Slowest relaxation of a stirred mixture of 3 species

N particles react by
A + C ⇌ 2C, k = 4 forward, 2 back
B + C ⇌ 2C, k = 3 forward, 3 back
at rates k·nn′/N, or k·n(n − 1)/N for like reactants. Bound the master equation's least nonzero decay rate Δ, over all compositions, as N → ∞.

All bounds are rounded outwards (lower ones down, upper ones up). The percentage width comes from the printed bounds.

Write dp/dt = −Hp/N. Detailed balance holds at A:B:C = 1:2:2, so H is similar to a sum of positive terms hᵢⱼ, one for each pair of particles. Two particles: H = [[4,0,−4], [0,3,−6], [−4,−3,10]] on AC,BC,CC; and H = 0 on any other pair. So a pair term has norm at most 13.425.

Upper bounds. The fractions obey a′ = −4ac + 2c², b′ = −3bc + 3c², c′ = 4ac + 3bc − 5c². Near an equilibrium, linear observables are eigenfunctions up to an error of order 1/√N, so each nonzero eigenvalue x of the linearized dynamics is at least Δ. Among the species present, its matrix is minus the Jacobian. For absent species it is instead minus the rate matrix of one such particle in that background, which counts as lost when a reaction leaves two of them. A search for equilibria with low x gave these examples. By composition A:B:C,
1:0:0 has [[0,0,0], [0,0,0], [0,0,4]], x²(x − 4) = 0, so Δ ≤ 4.
0:1:0 has [[0,0,0], [0,0,0], [0,0,3]], x²(x − 3) = 0, so Δ ≤ 3.
1:12:0 has [[0,0,0], [0,0,0], [0,0,40]]/13, x²(13x − 40) = 0, so Δ ≤ 40/13.
1:2:2 has [[8,0,−4], [0,6,−6], [−8,−6,10]]/5, x(5x² − 24x + 24) = 0, so Δ ≤ (12 − 2√6)/5 ≤ 1.4203.

Lower bounds. H² sums products of pair terms that coincide (≥ 0), share one particle (T) or are disjoint (R ≥ 0). If T + tR ≥ κH for n particles and some fixed t, averaging over the n-subsets of N particles gives T + tR(n − 3)/(N − 3) ≥ κH(N − 2)/(n − 2). For large N the left side is at most H², so Δ ≥ κ/(n − 2). For n = 3, κ is the least generalized eigenvalue away from the zero mode. On the class of connected states on which H acts:
AAC,ABC,ACC,BBC,BCC,CCC: H = [[8,0,−4,0,0,0], [0,7,−6,0,−4,0], [−8,−3,18,0,0,−12], [0,0,0,6,−6,0], [0,−4,0,−6,16,−18], [0,0,−8,0,−6,30]], T = [[32,0,−48,0,0,48], [0,24,−72,0,−36,144], [−96,−36,272,0,60,−408], [0,0,0,18,−54,108], [0,−36,120,−54,228,−594], [64,48,−272,36,−198,702]], 2κ⁵ − 81κ⁴ + 833κ³ − 2386κ² + 1298κ − 168 = 0, κ = 0.1940
So Δ ≥ 0.194.

Lower bounds on Δ as n grows. Knabe's version uses only the n-particle gap ε and the pair term's norm, and the other columns are κ/(n − 2):
n | largest matrix | gap ε of H ≥ | Knabe (ε − 13.425)/(n − 2) | t = 0 | t = 1 | t = 100 | seconds
3 | 6 | 4.3 | none | 0.194 | 0.194 | 0.194 | 0.01
4 | 10 | 5.111 | none | 0.222 | 0.289 | 0.613 | 0.01
5 | 15 | 6.005 | none | 0.245 | 0.378 | 0.913 | 0.01
7 | 28 | 8.037 | none | 0.282 | 0.542 | 1.24 | 0.02
10 | 55 | 11.61 | none | 0.319 | 0.759 | 1.384 | 0.03
15 | 120 | 18.46 | 0.387 | 0.353 | 1.03 | 1.4140 | 0.06
25 | 325 | 32.88 | 0.845 | 0.381 | 1.25 | 1.4177 | 0.6

So 1.4177 ≤ Δ ≤ 1.4203, a width of 0.18% of the upper bound. A worst state (uncertified) at n = 25, t = 100 has mean composition 22:40:38%, against 20:40:40% for the best equilibrium above.